A characteristic polynomial for the quantum dimer model on a strip of six triangles

The bonds ⟨ij⟩ are 1–2, 1–3, 2–3, 2–4, 3–4, 3–5, 4–5, 4–6, 5–6, 5–7, 6–7, 6–8, 7–8. The states are the coverings of all sites by disjoint bonds. Each way of re-pairing two dimers has amplitude −t, and adds v to the energy of the covering that allows it. Enclose the lowest eigenvalue E₀ for
  (a) t = 2; v = 1
  (b) t = 3; v = 5
  (c) t = 1; v = −4
  (d) t = 1; v = −3

Bounds are rounded outwards (lower ones down, upper ones up). Percentages come from the rounded numbers as printed.

(a) No off-diagonal element is positive, so by Perron–Frobenius some ground state is nonnegative and has every symmetry. Up to the site permutation (1 8)(2 7)(3 6)(4 5), the amplitudes (with their weights) are ψ₁ on [1–2 3–4 5–6 7–8] (1), ψ₂ on [1–2 3–4 5–7 6–8] (2), ψ₃ on [1–2 3–5 4–6 7–8] (1), ψ₄ on [1–3 2–4 5–7 6–8] (1). The weight w counts the configurations that share an amplitude. H is symmetric for the squared norm Σ wψ², and ⟨H⟩ = Σ wψ(Hψ)/Σ wψ². On the amplitudes, H acts as
  (Hψ)₁ = 3ψ₁ − 4ψ₂ − 2ψ₃
  (Hψ)₂ = −2ψ₁ + 2ψ₂ − 2ψ₄
  (Hψ)₃ = −2ψ₁ + ψ₃
  (Hψ)₄ = −4ψ₂ + 2ψ₄
The sums of the principal minors, size by size, are 3 + 2 + 1 + 2 = 8; −2 − 1 + 6 + 2 − 4 + 2 = 3; −10 − 28 − 2 − 4 = −44; −12. So q(x) = det(x − H) = x⁴ − 8x³ + 3x² + 44x − 12.

Expand about a whole number just below the spectrum: q(−3 + u) = u⁴ − 20u³ + 129u² − 298u + 180. The roots u are real because H is Hermitian, and positive because the signs alternate. With cₖ the coefficient of uᵏ, Σ 1/u = −c₁/c₀ and Σ 1/u² = (c₁² − 2c₀c₂)/c₀², and each sum exceeds the term of the lowest root. Σ 1/u = 149/90 gives E₀ ≥ −2.3960 (Newton's step), and Σ 1/u² = (298² − 2·180·129)/180² gives E₀ ≥ −3 + 180/√42364 ≥ −2.1255. The quotient of the sums is a weighted mean of the roots, so E₀ ≤ −3 + 298·180/42364 ≤ −1.7338. The trial state ψ = (3, 3, 2, 3) has Hψ = (−7, −6, −4, −6) and ⟨H⟩ = (−21 − 36 − 8 − 18)/(9 + 18 + 4 + 9) = −2.075.

Hence −2.1255 ≤ E₀ ≤ −2.075, a gap of 1.6% of the trial energy's depth below the best unsymmetrized configuration (at 1). Numerically (uncertified) E₀ ≈ −2.0784, so the lower bound has 93% of the slack.

(b) Now
  (Hψ)₁ = 15ψ₁ − 6ψ₂ − 3ψ₃
  (Hψ)₂ = −3ψ₁ + 10ψ₂ − 3ψ₄
  (Hψ)₃ = −3ψ₁ + 5ψ₃
  (Hψ)₄ = −6ψ₂ + 10ψ₄
The minors add to 15 + 10 + 5 + 10 = 40; 132 + 66 + 150 + 50 + 82 + 50 = 530; 570 + 1050 + 660 + 410 = 2690; 4512. So q(x) = x⁴ − 40x³ + 530x² − 2690x + 4512.

Now q(3 + u) = u⁴ − 28u³ + 224u² − 482u + 213. Σ 1/u = 482/213 gives E₀ ≥ 3.4419, and Σ 1/u² = (482² − 2·213·224)/213² gives E₀ ≥ 3 + 213/√136900 ≥ 3.5756. Their quotient gives E₀ ≤ 3 + 482·213/136900 ≤ 3.7500. The trial state ψ = (5, 4, 11, 4) has Hψ = (18, 13, 40, 16) and ⟨H⟩ = (90 + 104 + 440 + 64)/(25 + 32 + 121 + 16) = 349/97 ≤ 3.5980.

Hence 3.5756 ≤ E₀ ≤ 3.5980, a gap of 1.6% of the trial energy's depth below the best unsymmetrized configuration (at 5). Numerically E₀ ≈ 3.5939, so the lower bound has 82% of the slack.

(c) Now
  (Hψ)₁ = −12ψ₁ − 2ψ₂ − ψ₃
  (Hψ)₂ = −ψ₁ − 8ψ₂ − ψ₄
  (Hψ)₃ = −ψ₁ − 4ψ₃
  (Hψ)₄ = −2ψ₂ − 8ψ₄
The minors add to −12 − 8 − 4 − 8 = −32; 94 + 47 + 96 + 32 + 62 + 32 = 363; −368 − 728 − 376 − 248 = −1720; 2850. So q(x) = x⁴ + 32x³ + 363x² + 1720x + 2850.

Now q(−13 + u) = u⁴ − 20u³ + 129u² − 282u + 94. Σ 1/u = 3 gives E₀ ≥ −12.6667, and Σ 1/u² = (282² − 2·94·129)/94² gives E₀ ≥ −13 + 94/√55272 ≥ −12.6002. Their quotient gives E₀ ≤ −13 + 282·94/55272 ≤ −12.5204. The trial state ψ = (8, 2, 1, 1) has Hψ = (−101, −25, −12, −12) and ⟨H⟩ = (−808 − 100 − 12 − 12)/(64 + 8 + 1 + 1) = −466/37 ≤ −12.5945.

Hence −12.6002 ≤ E₀ ≤ −12.5945, a gap of 0.96% of the trial energy's depth below the best unsymmetrized configuration (at −12). Numerically E₀ ≈ −12.59688, so the lower bound has 58% of the slack.

(d) Now
  (Hψ)₁ = −9ψ₁ − 2ψ₂ − ψ₃
  (Hψ)₂ = −ψ₁ − 6ψ₂ − ψ₄
  (Hψ)₃ = −ψ₁ − 3ψ₃
  (Hψ)₄ = −2ψ₂ − 6ψ₄
The minors add to −9 − 6 − 3 − 6 = −24; 52 + 26 + 54 + 18 + 34 + 18 = 202; −150 − 294 − 156 − 102 = −702; 848. So q(x) = x⁴ + 24x³ + 202x² + 702x + 848.

Now q(−10 + u) = u⁴ − 16u³ + 82u² − 138u + 28. Σ 1/u = 69/14 gives E₀ ≥ −9.7972, and Σ 1/u² = (138² − 2·28·82)/28² gives E₀ ≥ −10 + 28/√14452 ≥ −9.7671. Their quotient gives E₀ ≤ −10 + 138·28/14452 ≤ −9.7326. The trial state ψ = (7, 2, 1, 1) has Hψ = (−68, −20, −10, −10) and ⟨H⟩ = (−476 − 80 − 10 − 10)/(49 + 8 + 1 + 1) = −576/59 ≤ −9.7627.

Hence −9.7671 ≤ E₀ ≤ −9.7627, a gap of 0.58% of the trial energy's depth below the best unsymmetrized configuration (at −9). Numerically E₀ ≈ −9.76604, so the upper bound has 76% of the slack.